Quantum Max Cut on a tree with 8 vertices

On 8 qubits, hᵢⱼ = (1 − SWAPᵢⱼ)/2 projects on a singlet. Bound the top eigenvalue λ of Σ hᵢⱼ over the 7 edges 1–2, 2–3, 2–7, 3–4, 4–5, 4–6, 7–8.

Bounds are rounded outwards (lower ones down, upper ones up). Percentages come from the printed bounds, and the share of λ that the matching achieves is rounded down.

Any state's score bounds λ from below. A maximum cut, {1,3,5,6,7} | {2,4,8}, takes every edge, and scores 7/2 as a product state. Singlets on the matching 2–3, 4–6, 7–8 leave 1/4 on the other edges, and score 3 + 4/4 = 4.

From above, a star of d edges has Σh ≤ (d+1)/2, so the positive parts of 2⟨h⟩ − 1 form a fractional matching. Its dual, yᵢ + yⱼ ≥ 1 with y = 1 on {2,4,7} (0 elsewhere), gives λ ≤ (7 + 3)/2 = 5.

Squares of Hermitian operators are nonnegative, and expand by h² = h and {hᵢⱼ, hᵢₖ} = (hᵢⱼ + hᵢₖ − hⱼₖ)/2.
  (5 − 3(h₁₂ + h₂₃) − h₂₇)² = 25 − 15(h₁₂ + h₂₃) − 6h₂₇ − 4.5h₁₃ − 1.5(h₁₇ + h₃₇), weight 4
  (2 − (h₃₄ + h₄₅ + h₄₆))² = 4 − 2(h₃₄ + h₄₅ + h₄₆) − 0.5(h₃₅ + h₃₆ + h₅₆), weight 30
  (5 − 2h₂₇ − 4h₇₈)² = 25 − 12h₂₇ − 20h₇₈ − 4h₂₈, weight 3
The weighted sum is ≥ 0, with constant 4×25 + 30×4 + 3×25 = 295. Dropping non-edges, each coefficient of −h should reach 60:
  1–2: 4×15 = 60
  2–3: 4×15 = 60
  2–7: 4×6 + 3×12 = 60
  3–4: 30×2 = 60
  4–5, 4–6: 30×2 = 60
  7–8: 3×20 = 60
So λ ≤ 295/60 < 4.9167.

Diagonalization certifies 4.79462 ≤ λ ≤ 4.79463. Measured from the lower end, the stars are 4.3% off and these squares 2.5%. At level k of a hierarchy, a semidefinite program finds the best sum of squares of degree-k polynomials in Paulis or swaps:
  Pauli level 1 (22 moments): λ ≤ 7.0001, 46% off
  swap level 1 (157 moments): λ ≤ 4.8147, 0.42% off
  Pauli level 2 (157 moments): λ ≤ 4.8008, 0.13% off
  swap level 1 plus products of two edges (212 moments): λ ≤ 4.79467, 0.0010% off

Uncertified ⟨h⟩ at swap level 1 (in brackets, the top eigenstate), for one edge of each symmetry class: 0.77 (0.79) on 1–2, 0.65 (0.62) on 2–3, 0.49 (0.48) on 2–7, 0.61 (0.59) on 3–4, 0.69 (0.69) on 4–5, 0.93 (0.94) on 7–8. The relaxation puts 4.006 on the 10 pairs within {1,2,3,7,8}, where a total spin ≥ 1/2 allows (5 − 1)(5 + 3)/8 = 4. That constraint alone gives 4.8143, closing 2% of the gap.

Total spin 4 scores 0. For each lower total spin S, the top eigenvalue, and its bound from swap level 1 with ⟨hS²⟩ = S(S+1)⟨h⟩ imposed:
  S = 3, irrep [7,1], dimension 8 − 1 = 7: 2.238; bound 2.239
  S = 2, irrep [6,2], dimension 28 − 8 = 20: 4.058; bound 4.089
  S = 1, irrep [5,3], dimension 56 − 28 = 28: 4.795; bound 4.814
  S = 0, irrep [4,4], dimension 70 − 56 = 14: 4.514; bound 4.524
Only S = 1 has a bound reaching λ.

By the printed squares alone, the matching achieves 4/4.9167 ≥ 81.3% of λ.